Ground-state bootstrap of a soft mode with two components

On the whole of ℝ², with ħ = 1, H = ½(p_x² + p_y²) + V and
  V = −0.5(x² + y²) + 0.5(x² + y²)² − x²y² + 0.25(x² + y²)³ − x − 2xy.
Bound the ground energy E₀ on both sides.

Bounds, including derived ones, are rounded outwards (lower ones down, upper ones up). Widths and growth factors come from the printed numbers, and keep two significant digits.

Expanded, V = 0.25x⁶ + 0.75x⁴y² + 0.75x²y⁴ + 0.25y⁶ + 0.5x⁴ + 0.5y⁴ − 0.5x² − 2xy − 0.5y² − x. The partial derivatives of V are
  V_x = 1.5x⁵ + 3x³y² + 1.5xy⁴ + 2x³ − x − 2y − 1
  V_y = 1.5x⁴y + 3x²y³ + 1.5y⁵ + 2y³ − 2x − y
Stationarity, ⟨[H, O]⟩ = 0, gives
  O = xp_x: ⟨p_x²⟩ = 1.5⟨x⁶⟩ + 3⟨x⁴y²⟩ + 1.5⟨x²y⁴⟩ + 2⟨x⁴⟩ − ⟨x²⟩ − 2⟨xy⟩ − ⟨x⟩
  O = yp_y: ⟨p_y²⟩ = 1.5⟨x⁴y²⟩ + 3⟨x²y⁴⟩ + 1.5⟨y⁶⟩ + 2⟨y⁴⟩ − 2⟨xy⟩ − ⟨y²⟩
  O = p_x: 1.5⟨x⁵⟩ + 3⟨x³y²⟩ + 1.5⟨xy⁴⟩ + 2⟨x³⟩ − ⟨x⟩ − 2⟨y⟩ − 1 = 0
  O = p_y: 1.5⟨x⁴y⟩ + 3⟨x²y³⟩ + 1.5⟨y⁵⟩ + 2⟨y³⟩ − 2⟨x⟩ − ⟨y⟩ = 0
So E₀ = ⟨ε⟩, with ε = x⁶ + 3x⁴y² + 3x²y⁴ + y⁶ + 1.5x⁴ + 1.5y⁴ − x² − 4xy − y² − 1.5x.

Every state has ⟨O†O⟩ ≥ 0, and the ground state also has ⟨O†[H, O]⟩ ≥ 0, as O cannot lower its energy. For O = ∂_x + W, with a polynomial W, these are ⟨P⟩ ≥ 0 and ⟨N⟩ ≥ 0, where
  P = xV_x + W² − W_x, N = ½V_xx − 2WV_x + 0.5|∇W|², and likewise in the other variables.

From below:
  O = ∂_x − 0.74 + 0.99x − 0.45y + 0.28x² + 0.17xy + 0.15y² + 0.56x³ + 0.1x²y + 0.41xy² − 0.15y³: P₁ = 1.8136x⁶ + 0.112x⁵y + 3.4692x⁴y² − 0.086x³y³ + 1.6381x²y⁴ − 0.123xy⁵ + 0.0225y⁶ + 0.3136x⁵ + 0.2464x⁴y + 0.4316x³y² + 0.0854x²y³ + 0.072xy⁴ − 0.045y⁵ + 3.1872x⁴ − 0.2108x³y + 0.8347x²y² − 0.615xy³ + 0.1575y⁴ − 0.2744x³ − 0.0634x²y − 0.4628xy² + 0.087y³ − 2.1143x² − 3.3426xy − 0.4295y² − 3.0252x + 0.496y − 0.4424
  O = ∂_y − 0.17 − 0.72x + y + 0.02x² + 0.13xy + 0.03y² + 0.09x³ + 0.35x²y + 0.43xy² + 0.57y³: P₂ = 0.0081x⁶ + 0.063x⁵y + 1.6999x⁴y² + 0.4036x³y³ + 3.5839x²y⁴ + 0.4902xy⁵ + 1.8249y⁶ + 0.0036x⁵ + 0.0374x⁴y + 0.1136x³y² + 0.1556x²y³ + 0.174xy⁴ + 0.0342y⁵ − 0.1292x⁴ − 0.3188x³y + 0.0989x²y² + 0.047xy³ + 3.1409y⁴ − 0.0594x³ − 0.2662x²y + 0.0706xy² − 0.1338y³ + 0.1616x² − 4.3442xy − 1.7202y² + 0.1148x − 0.4y − 0.9711
  ε − 0.5P₁ − 0.5P₂ − 0.002V_x + 0.004V_y = 0.08915x⁶ − 0.0875x⁵y + 0.41545x⁴y² − 0.1588x³y³ + 0.389x²y⁴ − 0.1836xy⁵ + 0.0763y⁶ − 0.1616x⁵ − 0.1359x⁴y − 0.2786x³y² − 0.1085x²y³ − 0.126xy⁴ + 0.0114y⁵ − 0.029x⁴ + 0.2648x³y − 0.4668x²y² + 0.284xy³ − 0.1492y⁴ + 0.1629x³ + 0.1648x²y + 0.1961xy² + 0.0314y³ − 0.02365x² − 0.1566xy + 0.07485y² − 0.0508x − 0.048y + 0.70875
This is 0.678 plus a sum of squares, whose exact Gram matrix has size 10.
Hence E₀ ≥ 0.678.

Give weight 1 to x and y and weight 3 to each momentum. Both conditions, for all O up to a total weight, and stationarity, for products of two such O, form a semidefinite program in the moments. Its least and greatest ⟨H⟩ bound E₀, and its duals are checked exactly. The width between the bounds is relative to the zero-point energy, E₀ − min V ≈ 2.54.

constraints | free moments | lower | upper | width | seconds
⟨V⟩ with position moments only | 27 | −1.8219 | none | — | 0.02
weight 3, without ⟨O†[H, O]⟩ ≥ 0 | 24 | 0.681 | none | — | 0.03
weight 3 (12 operators) | 33 | 0.681 | 1.38 | 0.28 | 0.06
weight 4 (21 operators) | 60 | 0.7083 | 0.726 | 0.0070 | 0.2
weight 5 (33 operators) | 94 | 0.71504 | 0.7168 | 6.9×10⁻⁴ | 0.9
weight 6 (51 operators) | 126 | 0.7154382 | 0.715473 | 1.4×10⁻⁵ | 4
weight 7 (75 operators) | 177 | 0.71544418 | 0.71544421 | 1.2×10⁻⁸ | 19

Trial states give E₀ ≤ 0.774 (Hartree product) and E₀ ≤ 0.71544419 (44 oscillator states a variable). The bootstrap's upper bound passes the first at weight 4.

With constraints left out at weight 5, each bound's distance from the opposite end of the best interval, [0.71544418, 0.71544419], grows by the factor in brackets:

restriction | lower | upper
momenta appear in no product | 0.7119 (×8.8) | 1.21 (×360)
no O above weight 3 mixes variables | 0.703 (×31) | 0.94 (×170)
⟨O†[H, O]⟩ ≥ 0 only to weight 4, stationarity kept | 0.71488 (×1.4) | 0.7208 (×4.0)
⟨O†O⟩ only to weight 4 | 0.7108 (×11) | 0.7235 (×5.9)
no O of weight 5 acts on x | 0.7097 (×14) | 0.7254 (×7.3)

The same constraints bound other means. The further columns are uncertified.

mean of | certified at weight 5 | a loose optimum at weight 3, without ⟨O†[H, O]⟩ ≥ 0 | Hartree product state
x | [0.4171, 0.4207] | 0.41 | 0.46
y | [0.2244, 0.2281] | 0.22 | 0.28
x² | [0.4372, 0.4390] | 0.45 | 0.44
y² | [0.3403, 0.3418] | 0.35 | 0.33
xy | [0.1534, 0.1552] | 0.16 | 0.13
x⁴ | [0.4238, 0.4261] | 0.42 | 0.43
p_x² | [1.1209, 1.1252] | 1.10 | 1.17

The covariance of x and y is in [0.0574, 0.0617], so they are correlated. The variance of x is at least 0.26, so the dipole sum rule makes its polarizability at least 4 × 0.26² ≥ 0.270. The harmonic approximation min V + ½Σω, with min V ≈ −1.822 and ω ≈ 2.61, 3.59, gives 1.278, which is provably too high.